Three proposed lower bounds for three attracting masses, 3, 5 and 9

In the 3D continuum (ħ = 1), three particles with masses 3, 5 and 9 have
H = p₁²/6 + p₂²/10 + p₃²/18 − 2/r₁₂ − 3/r₁₃ − 5/r₂₃.
E is the bottom of the spectrum at zero total momentum.
Test these claims.
(a) Replace each −g/r by its tangent in r², −3g/(2d) + gr²/(2d³), with g/d³ = 20mᵢmⱼ. All six modes then have frequency √340, so E ≥ 3√340 − 1.5·(1200^(1/3) + 4860^(1/3) + 22500^(1/3)).
(b) Pair 23 has at least −1125/28, and particle 1, with reduced mass 42/17, is bound best when the pair is one point, so E ≥ −1125/28 − (42/17)·5²/2.
(c) E is concave in the inverse masses and couplings, so they may be replaced by their means, 29/135 and 10/3. Hall and Post's bound then gives E ≥ −(9/8)·(10/3)²/(29/135).

Final and intermediate bounds are rounded outwards (lower ones down, upper ones up) unless marked otherwise, with their coefficients rounded in the safe direction. Gaps come from the printed bounds.

1. A trial state. Any state's mean energy bounds E from above. Put r₁₂ = x + y, r₁₃ = x + z, r₂₃ = y + z, with volume r₁₂r₁₃r₂₃ dx dy dz. For the weight exp(−αx − βy − γz), let Π = αβγ. In units of 1/Π³, the overlap (the integral of 1) is 2(α + β + γ)(αβ + αγ + βγ) − 4Π, and the integral of 1/r₁₂ is 2α²β² + (α + β + γ)Π. By parts, ψ = e^(−F) has ⟨p²⟩ = ⟨∇²F⟩/2. Take ψ = exp(−r₁₂/2 − r₁₃ − 2r₂₃).
ψ² has (α, β, γ) = (3, 5, 6), Π = 90 and overlap 2·14·63 − 4·90 = 1404. 1/r₁₂ gives 2·15² + 1260 = 1710, 1/r₁₃ gives 2·18² + 1260 = 1908 and 1/r₂₃ gives 2·30² + 1260 = 3060.
Then p₁² gives (1/2)·1710 + 1908 = 2763, p₂² gives (1/2)·1710 + 2·3060 = 6975 and p₃² gives 1908 + 2·3060 = 8028. The kinetic energy is (1/6)·2763 + 0.1·6975 + (1/18)·8028 = 1604 and the net attraction is 2·1710 + 3·1908 + 5·3060 = 24444.
Multiplying the exponents by λ gives ⟨H⟩ ≤ 1.1425λ² − 17.410λ. At λ ≈ 7.619, E ≤ −17.410²/(4·1.1425) ≤ −66.32.

2. A bound that holds. Each of these momenta is conjugate to its pair's separation, and is squared using p₁ + p₂ + p₃ = 0:
k₁₂ = 0.8p₁ − p₂/5, k₁₂² = 0.8p₁² + p₂²/5 − 0.16p₃²
k₁₃ = 0.9p₁ − p₃/10, k₁₃² = 0.9p₁² − 0.09p₂² + p₃²/10
k₂₃ = 5p₂/8 − 3p₃/8, k₂₃² = −15p₁²/64 + 5p₂²/8 + 3p₃²/8
The kinetic energy is at least 0.0936k₁₂² + 0.141k₁₃² + 0.15k₂₃², term by term:
p₁²: 0.8·0.0936 + 0.9·0.141 − (15/64)·0.15 ≤ 1/6
p₂²: 0.2·0.0936 − 0.09·0.141 + (5/8)·0.15 ≤ 0.1
p₃²: −0.16·0.0936 + 0.1·0.141 + (3/8)·0.15 ≤ 1/18
As ak² − g/r ≥ −g²/(4a), E ≥ −(4/0.0936 + 9/0.141 + 25/0.15)/4 ≥ −68.31.

3. The claims.
(a) comes to −28.38 (rounded down), and is false: the trial state lies at least 37.94 below it. −1/r is concave in r², so its tangents lie above it, and the number is an upper bound.
(b) comes to −71.07 (rounded down), and is sound. In Jacobi coordinates the kinetic energy has no cross term, and at fixed r₂₃ the outer part can be shared as 2 : 3 between two atoms.
(c) comes to −58.19 (rounded down), and is false: the trial state lies at least 8.13 below it. Concavity runs the other way: the symmetric system is the mean of the six relabellings of this one, so its energy is at least E.

Result: −68.31 ≤ E ≤ −66.32. Relative to the trial state's total binding, 66.32, the gaps are 3.0% (shared kinetic energy) and 7.2% (claim (b)).